Sharing out the kinetic energy in Li₄H¹²⁺ as a piece of the face-centred cubic lattice

Nuclei 1–5, of charges 3, 3, 1, 3, 3, are fixed at (0,0,0), (1,0,1), (2,0,0), (3,0,1) and (4,1,1), in units of 0.5/√2. An electron in ℝ³, at distances r₁, …, r₅ from them, has H = −½Δ − 3/r₁ − 3/r₂ − 1/r₃ − 3/r₄ − 3/r₅ in atomic units. How well do fragments of fewer than 5 nuclei bound its ground energy E from below?

Bounds are rounded outwards (lower ones down, upper ones up). Gaps, and the percentages of them closed, come from the printed bounds.

The point group is C₁, and no two sites are equivalent. The distances are
site | to 1 | to 2 | to 3 | to 4 | to 5
1 | 0 | 0.5 | 0.707 | 1.12 | 1.5
2 | 0.5 | 0 | 0.5 | 0.707 | 1.12
3 | 0.707 | 0.5 | 0 | 0.5 | 0.866
4 | 1.12 | 0.707 | 0.5 | 0 | 0.5
5 | 1.5 | 1.12 | 0.866 | 0.5 | 0

If H is an average of Hamiltonians with charges on fewer sites, E is at least the average of their ground energies, since H's ground state is a trial state for each of these fragments. Single atoms do best with charge 13 each and the weights 3/13, 3/13, 1/13, 3/13 and 3/13, which gives E ≥ −84.5. For more sites, a search with linear programs picks weights, and charges in steps of 1. Beyond pairs it skips some sets of sites, favouring the most spread out. Pairs are certified in spheroidal coordinates, larger fragments by Birman–Schwinger.

With nearest-neighbour pairs:
−½Δ − 7/r₁ − 6/r₂ (sites 0.5 apart) ≥ −37.85, weight 3/7
−½Δ − 6/r₂ − 7/r₃ (sites 0.5 apart) ≥ −37.85, weight 1/14
−½Δ − 7/r₃ − 6/r₄ (sites 0.5 apart) ≥ −37.85, weight 1/14
−½Δ − 6/r₄ − 7/r₅ (sites 0.5 apart) ≥ −37.85, weight 3/7
The charges add up: (3/7)(7) = 3 on {1}; (3/7)(6) + (1/14)(6) = 3 on {2}; (1/14)(7) + (1/14)(7) = 1 on {3}; (1/14)(6) + (3/7)(6) = 3 on {4}; (3/7)(7) = 3 on {5}. So E ≥ −(3/7)(37.85) − (1/14)(37.85) − (1/14)(37.85) − (3/7)(37.85) ≥ −37.85.

With all pairs:
−½Δ − 7/r₁ − 7/r₃ (sites 0.707 apart) ≥ −35.64, weight 1/14
−½Δ − 6/r₁ − 6/r₄ (sites 1.12 apart) ≥ −23.62, weight 1/12
−½Δ − 7/r₁ − 7/r₄ ≥ −30.91, weight 2/7
−½Δ − 7/r₂ − 7/r₄ (sites 0.707 apart) ≥ −35.64, weight 1/14
−½Δ − 6/r₂ − 6/r₅ (sites 1.12 apart) ≥ −23.62, weight 5/12
−½Δ − 7/r₃ − 7/r₅ (sites 0.866 apart) ≥ −33.15, weight 1/14
The charges add up: (1/14)(7) + (1/12)(6) + (2/7)(7) = 3 on {1}; (1/14)(7) + (5/12)(6) = 3 on {2}; (1/14)(7) + (1/14)(7) = 1 on {3}; (1/12)(6) + (2/7)(7) + (1/14)(7) = 3 on {4}; (5/12)(6) + (1/14)(7) = 3 on {5}. So E ≥ −(1/14)(35.64) − (1/12)(23.62) − (2/7)(30.91) − (1/14)(35.64) − (5/12)(23.62) − (1/14)(33.15) ≥ −28.11.

With triples:
−½Δ − 3/r₁ − 4/r₂ − 5/r₄ (sites 0.5, 1.12, 0.707 apart) ≥ −22.31, weight 3/35
−½Δ − 4/r₁ − 4/r₂ − 5/r₄ ≥ −24.17, weight 2/7
−½Δ − 3/r₁ − 4/r₂ − 5/r₅ (sites 0.5, 1.5, 1.12 apart) ≥ −18.96, weight 2/35
−½Δ − 5/r₁ − 4/r₄ − 4/r₅ (sites 1.12, 1.5, 0.5 apart) ≥ −21.65, weight 2/7
−½Δ − 4/r₂ − 3/r₃ − 5/r₅ (sites 0.5, 1.12, 0.866 apart) ≥ −20.40, weight 1/7
−½Δ − 5/r₂ − 4/r₃ − 6/r₅ ≥ −28.04, weight 1/7
The charges add up: (3/35)(3) + (2/7)(4) + (2/35)(3) + (2/7)(5) = 3 on {1}; (3/35)(4) + (2/7)(4) + (2/35)(4) + (1/7)(4) + (1/7)(5) = 3 on {2}; (1/7)(3) + (1/7)(4) = 1 on {3}; (3/35)(5) + (2/7)(5) + (2/7)(4) = 3 on {4}; (2/35)(5) + (2/7)(4) + (1/7)(5) + (1/7)(6) = 3 on {5}. So E ≥ −(3/35)(22.31) − (2/7)(24.17) − (2/35)(18.96) − (2/7)(21.65) − (1/7)(20.40) − (1/7)(28.04) ≥ −23.01.

With quadruples:
−½Δ − 3/r₁ − 3/r₂ − 3/r₃ − 5/r₅ (sites 0.5, 0.707, 1.5, 0.5, 1.12, 0.866 apart) ≥ −22.19, weight 13/114
−½Δ − 3/r₁ − 3/r₂ − 3/r₄ − 3/r₅ (sites 0.5, 1.12, 1.5, 0.707, 1.12, 0.5 apart) ≥ −18.22, weight 37/114
−½Δ − 4/r₁ − 3/r₂ − 4/r₄ − 2/r₅ ≥ −21.17, weight 14/57
−½Δ − 4/r₁ − 4/r₂ − 4/r₄ − 4/r₅ ≥ −26.70, weight 11/114
−½Δ − 4/r₁ − 3/r₃ − 3/r₄ − 2/r₅ (sites 0.707, 1.12, 1.5, 0.5, 0.866, 0.5 apart) ≥ −19.19, weight 3/38
−½Δ − 4/r₂ − 3/r₃ − 3/r₄ − 3/r₅ (sites 0.5, 0.707, 1.12, 0.5, 0.866, 0.5 apart) ≥ −23.80, weight 8/57
The charges add up: (13/114)(3) + (37/114)(3) + (14/57)(4) + (11/114)(4) + (3/38)(4) = 3 on {1}; (13/114)(3) + (37/114)(3) + (14/57)(3) + (11/114)(4) + (8/57)(4) = 3 on {2}; (13/114)(3) + (3/38)(3) + (8/57)(3) = 1 on {3}; (37/114)(3) + (14/57)(4) + (11/114)(4) + (3/38)(3) + (8/57)(3) = 3 on {4}; (13/114)(5) + (37/114)(3) + (14/57)(2) + (11/114)(4) + (3/38)(2) + (8/57)(3) = 3 on {5}. So E ≥ −(13/114)(22.19) − (37/114)(18.22) − (14/57)(21.17) − (11/114)(26.70) − (3/38)(19.19) − (8/57)(23.80) ≥ −21.08.

All 5 nuclei together, with 8 Sturmian shells each, give −20.35 ≤ E ≤ −20.20 in 1.8 s. Gaps are measured from −20.20.
fragments | site sets tried | lower | gap/(−E) | previous gap closed | added time
atoms | 5 | −84.5 | 318% | – | –
nearest-neighbour pairs | 4 | −37.85 | 87% | 73% | 0.3 s
all pairs | 10 | −28.11 | 39% | 55% | 0.9 s
triples | 6 | −23.01 | 14% | 64% | 22 s
quadruples | 4 | −21.08 | 4.4% | 69% | 37 s

By weight, the chosen pairs are 1.04 apart, against 0.802 over all 10 pairs. Searching again without one pair takes −28.11 to −29.15 for {1,4}, −29.15 for {2,5}, −28.36 for {3,5}, −28.19 for {1,3} and −28.19 for {2,4}. The pair bound lets each fragment choose its own state, with these uncertified moments:
state | ⟨−½Δ⟩ | ⟨1/r⟩ at 1 | ⟨1/r⟩ at 2 | ⟨1/r⟩ at 3 | ⟨1/r⟩ at 4 | ⟨1/r⟩ at 5
{1,3}, charges 7, 7 | 21.6 | 4.09 | – | 4.09 | – | –
{1,4}, charges 6, 6 | 17.0 | 3.38 | – | – | 3.38 | –
{1,4}, charges 7, 7 | 23.8 | 3.91 | – | – | 3.91 | –
{2,4}, charges 7, 7 | 21.6 | – | 4.09 | – | 4.09 | –
{2,5}, charges 6, 6 | 17.0 | – | 3.38 | – | – | 3.38
{3,5}, charges 7, 7 | 22.5 | – | – | 3.98 | – | 3.98
all 5 | 6.2 | 1.61 | 2.55 | 2.22 | 2.45 | 1.48
On average they pay 20.0 of kinetic energy for 48.1 of attraction, where the real state pays 6.2 for 26.4.